Is there a bond in the 8kσ state of NeH¹⁰⁺?

An electron in ℝ³ has H = −½Δ − 10/r_A − 1/r_B in atomic units, with A and B fixed R apart. In ξ = (r_A+r_B)/R and η = (r_B−r_A)/R, the level that becomes 8k in the united atom, 8kσ, has axial angular momentum m = 0, no node in ξ and 7 nodes in η. With its energy E(R), does W = E + 10/R have a well, or dip under its limit at infinite R?

Bounds are rounded outwards (lower ones down, upper ones up), with the well's depth rounded down and distances after "good to" up. The percentage comes from the printed numbers.

The levels 1sσ, 2pσ, … differ only in η nodes and never cross. At large R the first 7 go to A's n = 1 to 7, so 8kσ ends at −25/32 on A, with n = 8 and parabolic numbers n₁ = 0, n₂ = 7. There W ≈ −25/32 + 9/R − 42/(5R²) − 1848/(25R³) (uncertified), which repels at long range through the charges 1 and 9 of the fragments.

With E = −2p²/R², 2r_Ar_B(H−E) is the sum of X = −∂(ξ²−1)∂ + p²(ξ²−1) − 11Rξ on ξ > 1 and Y = −∂(1−η²)∂ + p²(1−η²) − 9Rη on |η| < 1. X's lowest eigenvalue α and Y's eighth β grow with p and cancel at the level, so 8kσ lies above a trial energy exactly when α + β > 0 there. On Laguerre and Legendre series, X and Y are diagonal plus a sum of squares. Dropping the squares beyond a cut gives exact floors under α and β, and zeroing the coefficients beyond it gives ceilings.
An uncertified scan of the curve suggests three distances, and their energies the trial value W = −0.501, where p² = 5R + 0.2505R²:
R = 15, p² ≈ 131.36: α ≥ −150 and β ≥ 152, so α + β ≥ 2.
R = 20, p² ≈ 200.20: α ≤ −199.50 and β ≤ 199.49, so α + β ≤ −0.01.
R = 25, p² ≈ 281.56: α ≥ −249.588 and β ≥ 249.607, so α + β ≥ 0.019.
So W is under −0.501 at 20 but above it at 15 and 25, and has a minimum between. Shorter cuts at N Laguerre and L Legendre terms show how many that takes:
N | L | W(15) ≥ | W(20) ≤ | W(25) ≥ | well? | time
2 | 15 | −0.85363 | −0.39811 | −5.02820 | undecided | 10 ms
2 | 17 | −0.54142 | −0.48992 | −2.66104 | undecided | 10 ms
2 | 19 | −0.50589 | −0.50072 | −1.13088 | undecided | 10 ms
2 | 21 | −0.49525 | −0.50072 | −0.72773 | undecided | 20 ms
3 | 24 | −0.47120 | −0.50148 | −0.50074 | yes | 20 ms
4 | 24 | −0.47103 | −0.50149 | −0.50060 | yes | 20 ms

Closer triples narrow it. W(17) is at least 0.0040 under W(16) and 0.00055 under W(18). W(16.6) is at least 0.00018 under W(16.4) and 1.4×10⁻⁵ under W(16.8). W(16.66) is at least 8.9×10⁻⁷ under W(16.64) and 3.2×10⁻⁷ under W(16.68). So a minimum lies within 0.02 of 16.66, where W ≤ −0.50299.

Here are more enclosures along 8kσ. The kinetic energy T, and W's slope, which the virial theorem gives as −(W+T)/R from unrounded values, are uncertified.
R | E | W + 25/32 | T | slope
10 | [−1.202, −1.201] | [0.579, 0.581] | 1.27 | −0.11
13 | [−1.171, −1.170] | [0.379, 0.381] | 0.938 | −0.041
17 | [−1.0912, −1.0911] | [0.2782, 0.2784] | 0.495 | 0.00048
21 | [−0.9775, −0.9774] | [0.2799, 0.2801] | 0.496 | 0.00024
27 | [−0.8709, −0.8708] | [0.2807, 0.2809] | 0.499 | 6.5×10⁻⁵
30.6 | [−0.8271, −0.8270] | [0.2809, 0.2811] | 0.499 | 3.4×10⁻⁵
42 | [−0.8112, −0.8111] | [0.2081, 0.2083] | 0.774 | −0.0048

To cover the gaps between these points, note that the product RE falls as R grows, with slope −T. So a floor under E at R keeps W ≥ −0.505 inwards as far as (RE + 10)/(−0.505):
E(30.6) ≥ −0.8271 gives RW ≥ −15.30926, good to 30.32.
E(30.32) ≥ −0.8301 gives RW ≥ −15.168632, good to 30.04.
E(30.04) ≥ −0.8332 gives RW ≥ −15.029328, good to 29.77.
E(29.77) ≥ −0.8362 gives RW ≥ −14.893674, good to 29.5.
E(29.5) ≥ −0.8393 gives RW ≥ −14.75935, good to 29.23.
E(29.23) ≥ −0.8425 gives RW ≥ −14.626275, good to 28.97.
E(28.97) ≥ −0.8456 gives RW ≥ −14.497032, good to 28.71.
E(28.71) ≥ −0.8487 gives RW ≥ −14.366177, good to 28.45.
E(28.45) ≥ −0.8519 gives RW ≥ −14.236555, good to 28.2.
E(28.2) ≥ −0.855 gives RW ≥ −14.111, good to 27.95.
In all, 103 steps reach 0, the shortest 0.062 long at R = 16.6. W ≥ −0.5035 takes 203 steps (2.6 s). W ≥ −0.50306 takes 442 steps (5.5 s).

So the least W for R ≤ 30.6 is in [−0.50306, −0.50299], a gap of 2.6% of the depth 0.00272 that comes next. Leaving the well outwards costs at least 0.00272 hartree, as W(30.6) ≥ −0.50027. Its bottom is at least 0.27 above −25/32, so this well is only metastable.